Anharmonic zero-point energy of singlet PbH₂

In dimensionless normal coordinates q ∈ ℝ³, without rotational and Coriolis terms, model singlet PbH₂ by H = Σωᵢ(pᵢ² + qᵢ²)/2 + V₃ + V₄ + 0.1Σqᵢ⁶, with pᵢ = −i∂ᵢ. In cm⁻¹, ω₁ = 1588 (Pb–H stretch), ω₂ = 1586 (Pb–H stretch) and ω₃ = 724 (bend), and

V₃ = −321q₁²q₂ − 104q₂³ + 36q₂q₃²,
V₄ = 10q₁⁴ + 58q₁²q₂² − 26q₁²q₃² + 9.7q₂⁴ − 20q₂²q₃² + 0.47q₃⁴.

These are the leading terms, rounded, of a fit to B3LYP/def2-TZVPP gradients, and the sextic wall is added by hand. Bound the lowest eigenvalue E. All claims are about this model, not about experiment.

Bounds, including any figure marked "at least", are rounded outwards (lower ones down, upper ones up), and the threshold for t is rounded up. Widths and percentages come from the printed numbers.

The wall is needed. Without it, the potential along q = t(0, 1, 1) is 1155t² − 68t³ − 9.83t⁴, negative beyond t = 7.92, so a wave packet moved out there has arbitrarily low energy.

The harmonic ground state has energy 1949, plus ¾(10 + 9.7 + 0.47) + ¼(58 − 26 − 20) = 18.1275 from V₄ and 0.5625 from the wall. So E ≤ 1967.69. At second order, V₃'s mean slopes lower this by 298.5²/3172 = 28.09, and its three-quantum states by 7.22 (5.41 from q₁²q₂). The result, 1932.38, is no bound.

For polynomials Wᵢ(q), ‖(∂ᵢ + Wᵢ)ψ‖² ≥ 0 says that pᵢ² ≥ ∂ᵢWᵢ − Wᵢ². So E ≥ L if the potential plus Σωᵢ(∂ᵢWᵢ − Wᵢ²)/2 − L is a sum of squares. A semidefinite program finds W and Gram matrices of sizes 8, 5, 5 and 2, which are then made exact and checked. The slack is the distance from L to the best upper bound, 1934.22, relative to the 33.5 by which the harmonic state lies above that.

terms in Wᵢ | coefficients | L | slack | time
linear | 4 | 1186.7 | 2230% | 100 ms
linear, and qᵢ², qᵢ³ | 8 | 1727.4 | 617% | 80 ms
any quadratic (without qᵢ³) | 9 | 1720.3 | 639% | 100 ms
cubic in qᵢ and one other mode | 18 | 1926.3 | 24% | 100 ms
any cubic | 18 | 1926.3 | 24% | 100 ms

Ritz's method gives E ≤ 1940.58 with up to 2 quanta (10 states), 1934.26 with up to 4 quanta (35 states) and 1934.22 with up to 6 quanta (84 states). Up to 14 quanta change none of these digits.

The last certificate's largest terms are

W₁ ≈ 0.998q₁ − 0.133q₁q₂ − 0.009q₁q₃² + 0.004q₁q₂² + 0.003q₁³
W₂ ≈ 0.998q₂ − 0.126 − 0.064q₂² − 0.063q₁² + 0.01q₃²
W₃ ≈ 0.987q₃ + 0.026q₂q₃ − 0.015q₁²q₃ − 0.013q₂²q₃ + 0.001q₃³

To first order, −321q₁²q₂ calls for 2·(−321)/4762 = −0.13 as the coefficient of q₁q₂ in W₁; the optimum has −0.13. The dual program is a relaxation: it minimizes the energy over moments of q that obey just these inequalities. The next table gives the fall in L when one Wᵢ alone is kept linear, and uncertified moments for linear W / cubic W / the best Ritz state.

mode | loss | ⟨q⟩ | ⟨q²⟩ | ⟨q⁴⟩
1 (1588) | 200 | 0 | 0.970 / 0.516 / 0.511 | 31.42 / 0.58 / 0.78
2 (1586) | 110 | 0.045 / 0.188 / 0.184 | 0.606 / 0.550 / 0.543 | 11.93 / 0.70 / 0.91
3 (724) | 20 | 0 | 1.461 / 0.512 / 0.511 | 71.37 / 0.79 / 0.78

Of the first row's slack, the second row (one-mode terms) removes 72%, and the fourth (those and pairs of modes) 98.9%. For this model of singlet PbH₂, 1926.3 ≤ E ≤ 1934.22, a width of 0.41% of E. The harmonic value 1949 is too high by at least 14, and the second-order one is not excluded. With the wall raised from 0.1, the same methods give [1929.9, 1935.6] (width 5.7) at 0.3 and [1934.9, 1940.0] (width 5.1) at 1.

Gaps and ratios use the printed bounds unless stated. Intermediate decimals and uncertified values are each rounded from full precision. The final lower bound is the row 'any cubic', and needs its whole certificate, not just the terms printed.